A one-dimensional complex A₂BC with contact forces

The real line holds two bosons A of mass 3 and charge −1, one particle B of mass 2 and charge 1 and one particle C of mass 3 and charge 1. H = Σpᵢ²/2mᵢ + Σgᵢⱼδ(xᵢ − xⱼ) over six pairs (ħ = 1), with the charges' products g(AA) = 1, g(AB) = −1, g(AC) = −1 and g(BC) = 1. Is A₂BC stable, and where is the bottom E of its spectrum?

Decimal bounds, including those on the margin of stability, are rounded outwards (lower ones down, upper ones up). Percentages come from the printed bounds.

A pair of reduced mass μ has the cusp exp(−κ|x|), with κ = −μg: κ(AA) = −1 × 3/2 = −3/2, κ(AB) = 1 × 6/5 = 6/5, κ(AC) = 1 × 3/2 = 3/2 and κ(BC) = −1 × 6/5 = −6/5. So AB is bound at −½ × 6/5 × 1 = −3/5 and AC is bound at −½ × 3/2 × 1 = −3/4.

Hall–Post: the internal kinetic energy is the sum of the pairs' relative ones with weights (mᵢ + mⱼ)/11, and each weight divides that pair's energy. Dropping the AA and BC repulsion leaves E ≥ −2 × (3/5)/(5/11) − 2 × (3/4)/(6/11) = −539/100 = −5.3900.

Barta: E is at least the least Hψ/ψ of any positive ψ. The product ψ of the six cusps cancels every δ, and decays in each gap at the rate a = Σκ of the pairs spanning it. With vᵢ = −∂ᵢ ln ψ/mᵢ, the six orderings up to reflection have
ordering | a | v | Hψ/ψ = −Σ½mv²
AABC | 6/5, 27/5, 9/5 | −2/5, −7/5, 9/5, 3/5 | −6/25 − 147/50 − 81/25 − 27/50 = −174/25
AACB | 6/5, 27/5, 6/5 | −2/5, −7/5, 7/5, 3/5 | −6/25 − 147/50 − 147/50 − 9/25 = −162/25
ABAC | 6/5, 0, 9/5 | −2/5, 3/5, −3/5, 3/5 | −6/25 − 9/25 − 27/50 − 27/50 = −42/25
ABCA | 6/5, 0, 6/5 | −2/5, 3/5, −2/5, 2/5 | −6/25 − 9/25 − 6/25 − 6/25 = −27/25
ACAB | 6/5, 0, 6/5 | −2/5, 2/5, −2/5, 3/5 | −6/25 − 6/25 − 6/25 − 9/25 = −27/25
BAAC | 6/5, 0, 9/5 | −3/5, 2/5, −3/5, 3/5 | −9/25 − 6/25 − 27/50 − 27/50 = −42/25
The least value, in AABC, proves E ≥ −174/25 = −6.9600. The rate between AB and AC is 0, so ψ is not normalizable and is no trial state.

The v need not be a gradient. Squaring ∂ᵢ + mᵢvᵢ proves E ≥ −max Σ½mv² whenever the separation speeds of two neighbours, before and after their exchange, add up to at least −2g: −2 for AA, 2 for AB, 2 for AC and −2 for BC. The optimum rounds to this, with v reversed and negated in mirror images.
ordering | v | Σ½mv²
AABC | 0, −0.75, 1.13, 0 | 2.12065
AACB | 0, −0.84, 0.84, 0 | 2.1168
ABAC | −0.82, −0.09, 0.03, 0.86 | 2.12745
ABCA | −0.68, 0.57, −0.43, 0.74 | 2.11725
ACAB | −0.84, −0.07, 0.25, 1 | 2.1595
BAAC | −0.83, 0.44, −0.56, 0.67 | 2.12305
In BAAC, for instance, BA has 1.27 + 0.73 = 2 with ABAC, AA has 2 × (−1) = −2 and AC has 1.23 + 0.77 = 2 with BACA. Hence E ≥ −2.1595.

For an upper bound, let the rate in a gap depend freely on the two groups that it separates: a = 1.8 for A–ABC, 1.5 for B–A₂C, 2 for C–A₂B, 4.5 for A₂–BC and 1.1 for AB–AC.
ordering | probability, rounded to sum to 1 | v | Σ½mv² | contacts Σga
AABC | 0.0469 | −0.6, −0.9, 1.25, 2/3 | 3.984 | 1.8 − 4.5 + 2 = −0.7
AACB | 0.0625 | −0.6, −0.9, 1, 0.75 | 3.818 | 1.8 − 4.5 + 1.5 = −1.2
ABAC | 0.1917 | −0.6, 0.35, −0.3, 2/3 | 1.464 | −1.8 − 1.1 − 2 = −4.9
ABCA | 0.2131 | −0.6, 0.35, −7/30, 0.6 | 1.284 | −1.8 + 1.1 − 1.8 = −2.5
ACAB | 0.2557 | −0.6, 7/30, −2/15, 0.75 | 1.211 | −1.8 − 1.1 − 1.5 = −4.4
BAAC | 0.2301 | −0.75, 2/15, −0.3, 2/3 | 1.391 | −1.5 + 1.1 − 2 = −2.4
The unrounded entries give E ≤ −1.6480, and sums of 3, 8 and 24 such functions, with identical particles told apart and then symmetrized, give −1.6698, −1.7240 and −1.7442 (0.74 s).

Against E ≤ −1.7442, relative gaps are 209% for Hall–Post, 299% for Barta and 22% for the unrounded v, whose bound is −2.1272 (40 ms). Dropping the AA repulsion lowers that to −2.629. Dropping the BC repulsion lowers that to −2.680. Uncertified, the optimum's multipliers (and the trial state) give probability 0.164 (0.250) to ACAB, 0.137 (0.203) to ABAC and 0.204 (0.199) to BAAC, the trial state's three likeliest orderings, while ⟨δ⟩ is 0.07 (0.42) for AA, 1.02 (0.98) for AB, 1.21 (1.18) for AC and 0.15 (0.43) for BC.

The same bound on the fragments gives thresholds of −27/20 for AB + AC, at least −1.3334 for B + A₂C, at least −1.1603 for A + ABC, at least −1.1459 for C + A₂B and 0 for A₂ + BC. So A₂BC is stable, by at least 0.3942 and at most 0.7772, against AB + AC.